CO¹³⁺ at a bond length of 2, lowest δ state: from a local energy fitted at a few configurations to a proof

An electron moves around two fixed nuclei on the z axis: A, of charge 8, at z = −1, and B, of charge 6, at z = 1. Its distances are a from A and b from B. E is the lowest level with angular momentum 2 about the z axis. In atomic units, without the constant Coulomb energy between A and B,
  H = −∇²/2 + V, with V = −8/a − 6/b.
A large variational calculation gives E ≈ −6.41631 (computed), and the continuum for this symmetry starts at 0. The task is to prove a lower bound without a basis set.

The configurations are |a − b| ≤ 2 ≤ a + b. Let c = (a² + b² − 4)/(2ab), the cosine of the angle between the directions to A and B. The lowest state is unique and has no nodes beyond those that its symmetry forces, so it is χ times a function of a and b, where χ = (x + iy)². As ∇²χ = 0, ∇²(χf) = χΔf, where Δf = ∇²f + 2∇χ·∇f/χ. Then
  |∇a|² = 1, |∇b|² = 1, ∇a·∇b = c, Δa = 6/a, Δb = 6/b.

The local energy of φ = χ exp(−S) is
  W = Hφ/φ = V + ΔS/2 − |∇S|²/2.
For any state ψ of this form, integration by parts gives ⟨ψ|H − W|ψ⟩ = ∫|∇ψ − ψ∇φ/φ|²/2 ≥ 0, so E ≥ inf W (Barta's inequality). Here S must be finite inside the region. It may have cusps, but no kink across a surface, which would add a delta function to W. It is easy to choose the coefficients that maximize the lowest W on a sample of configurations, but that proves nothing, since the optimum tends to push W down wherever it is not sampled. So minimize W numerically to find a counterexample, a simple configuration where W is lower, add it to the sample, and optimize again. The coefficients are rounded one at a time, optimizing the rest again. Rounding can lower W a little. The final bound is a round number just below inf W, and its gap to E comes from the printed numbers. Where W can diverge, the constraint is that its leading coefficient is not negative. Limits are for ε → 0⁺.

Take S = αa + βb + γ ln(7 + a − b) + δ(a − b)³, for which
  W = (3α − 8)/a + 9δ(a − b)²/a + 3(β − 2)/b − 9δ(a − b)²/b + 6δ(a − b) − 6δc(a − b) + 3γ/(a(7 + a − b)) − 3γ/(b(7 + a − b)) − γ/(7 + a − b)² + γc/(7 + a − b)² − (α + 3δ(a − b)² + γ/(7 + a − b))²/2 − (β − 3δ(a − b)² − γ/(7 + a − b))²/2 − c(α + 3δ(a − b)² + γ/(7 + a − b))(β − 3δ(a − b)² − γ/(7 + a − b)).
The last two terms of S were picked by scanning about 30 simple ones, with constants sized from the variational wave function. That scan already optimized S over all configurations, and proved E ≥ −6.489 with
  S = −1.43a + 4.6b + 24.8 ln(7 + a − b) − 0.065(a − b)³.
Here the coefficients are found again from a sample, and the known optimum's gap to E sets how finely to round, and when to stop.

Begin with a sample of typical configurations, drawn at random from the variational wave function and moved to the nearest points of a coarse grid:
  a = 0.75, b = 2.25 (on the side of A): W ≈ −13.333 + 4α + 1.3333β + 0.46771γ + 13.333δ − (0.70711α + 0.34046β + 0.066663γ + 2.4749δ)² − (0.61975β − 0.11268γ − 4.1833δ)²
  a = 2, b = 1 (on the side of B): W ≈ −10 + 1.5α + 3β − 0.199γ − (0.707α + 0.177β + 0.0663γ + 1.59δ)² − (0.685β − 0.0856γ − 2.05δ)²
  a = 2.25, b = 1.75 (on the side of B): W = −α²/2 − 11αβ/21 − 4αγ/63 − 5αδ/14 − β²/2 + 4βγ/63 + 5βδ/14 − 8γ²/945 − 2γδ/21 − 15δ²/56 + 4α/3 + 12β/7 − 8γ/135 + 8δ/7 − 440/63
  a = 2.75, b = 2.25 (on the side of B): W = −α²/2 − 23αβ/33 − 4αγ/99 − 5αδ/22 − β²/2 + 4βγ/99 + 5βδ/22 − 8γ²/1485 − 2γδ/33 − 15δ²/88 + 12α/11 + 4β/3 − 56γ/1485 + 8δ/11 − 184/33
  a = 1.25, b = 2.75 (on the side of A): W ≈ −8.582 + 2.4α + 1.091β + 0.2296γ + 6.545δ − (0.7071α + 0.5271β + 0.03273γ + 1.215δ)² − (0.4713β − 0.0857γ − 3.181δ)²

Round 1. The best coefficients for the sample are about δ = 0.005, γ = 42, β = 7.07 and α = −4.134, and the lowest W in it is then −6.143. That is above the computed E, so W must be lower somewhere else.
A counterexample is a = 0.5, b = 1.5 (between A and B, on the side of A), where
  W ≈ −20 + 6α + 2β + 0.6111γ − (0.7071α − 0.7071β + 0.2357γ + 4.243δ)².
With these coefficients that is −8.99. Add it to the sample.

Round 2. The best coefficients for the sample are about δ = −0.023, γ = 24.7, β = 4.648 and α = −1.46, and the lowest W in it is then −6.348. That is above the computed E, so W must be lower somewhere else.
A counterexample is a = 1, b = 2 (on the side of A), where
  W = −α²/2 − αβ/4 − αγ/8 − 9αδ/4 − β²/2 + βγ/8 + 9βδ/4 − γ²/48 − 3γδ/4 − 27δ²/4 + 3α + 3β/2 + 11γ/48 − 11.
With these coefficients that is −6.664. Add it to the sample.

Round 3. The best coefficients for the sample are about δ = −0.12, γ = 34, β = 5.9 and α = −2.78, and the lowest W in it is then −6.442.
A counterexample is a = ε, b = 2 + ε (at A), where
  εW → 3α + 3γ/5 + 36δ − 8.
With these coefficients that is −0.26, so W → −∞. Add it to the sample.

Round 4. The best coefficients for the sample are about δ = −0.091, γ = 28.5, β = 5.102 and α = −1.94, and the lowest W in it is then −6.447.
A counterexample is a = 0.1, b = 2.1 (on the axis, on the side of A), where
  W = −α²/2 − αβ − β²/2 + 30α + 10β/7 + 40γ/7 + 2400δ/7 − 580/7.
With these coefficients that is −7.111. Add it to the sample.

Round 5. The best coefficients for the sample are about δ = −0.084, γ = 27.3, β = 4.935 and α = −1.76, and the lowest W in it is then −6.450.
A counterexample is a = 0.3, b = 2.3 (on the axis, on the side of A), where
  W = −α²/2 − αβ − β²/2 + 10α + 30β/23 + 40γ/23 + 2400δ/23 − 2020/69.
With these coefficients that is −6.766. Add it to the sample.

Round 6. The best coefficients for the sample are about δ = −0.073, γ = 25.5, β = 4.69 and α = −1.49, and the lowest W in it is then −6.457.
A counterexample is a = 0.5, b = 2.5 (on the axis, on the side of A), where
  W = −α²/2 − αβ − β²/2 + 6α + 6β/5 + 24γ/25 + 288δ/5 − 92/5.
With these coefficients that is −6.557. Add it to the sample.

Round 7. The best coefficients for the sample are about δ = −0.074, γ = 26, β = 4.757 and α = −1.558, and the lowest W in it is then −6.461.
A counterexample is a = 1.5, b = 1.5 (in the midplane), where
  W = −α²/2 − αβ/9 − 8αγ/63 − β²/2 + 8βγ/63 − 8γ²/441 + 2α + 2β − 8γ/441 − 28/3.
With these coefficients that is −6.525. Add it to the sample.

Round 8. The best coefficients for the sample are about δ = −0.06, γ = 23.5, β = 4.426 and α = −1.194, and the lowest W in it is then −6.466.
A counterexample is a = 2, b = 1.3 (on the side of B), where
  W ≈ −8.6154 + 1.5α + 2.3077β − 0.11628γ + 1.6477δ − (0.70711α + 0.22981β + 0.061987γ + 0.70163δ)² − (0.66872β − 0.086847γ − 0.98302δ)².
With these coefficients that is −6.500. Add it to the sample.

Round 9. The best coefficients for the sample are about δ = −0.072, γ = 26.5, β = 4.904 and α = −1.664, and the lowest W in it is then −6.474.
A counterexample is a = 0.8, b = 2.6 (on the side of A), where
  W ≈ −12.3077 + 3.75α + 1.15385β + 0.492504γ + 23.2615δ − (0.707107α + 0.577924β + 0.0248429γ + 1.25566δ)² − (0.407436β − 0.0783531γ − 3.96028δ)².
With these coefficients that is −6.508. Add it to the sample.

Round 10. The best coefficients for the sample are about δ = −0.065, γ = 25, β = 4.66 and α = −1.44, and the lowest W in it is then −6.478.
A counterexample is a = 1, b = 2.3 (on the side of A), where
  W ≈ −10.6087 + 3α + 1.30435β + 0.282027γ + 4.68δ − (0.707107α + 0.352016β + 0.0622966γ + 1.80031δ)² − (0.613257β − 0.107589γ − 3.10921δ)².
With these coefficients that is −6.495. Add it to the sample.

Round 11. The best coefficients for the sample are about δ = −0.064, γ = 24.5, β = 4.557 and α = −1.374, and the lowest W in it is then −6.481.
No configuration is much lower now. With S = −1.374a + 4.557b + 24.5 ln(7 + a − b) − 0.064(a − b)³, the inequality W ≥ −6.49, with its denominators cleared, was verified rigorously for all configurations by Bernstein subdivision. That proves E ≥ −6.49, which leaves a gap of 0.074 to the computed E. This bound is worse than the −6.489 that the scan had already proved. Without rounding, the lowest W in the sample could reach −6.481 (computed). So no coefficients can give more than about that, and the rest of the gap needs more terms.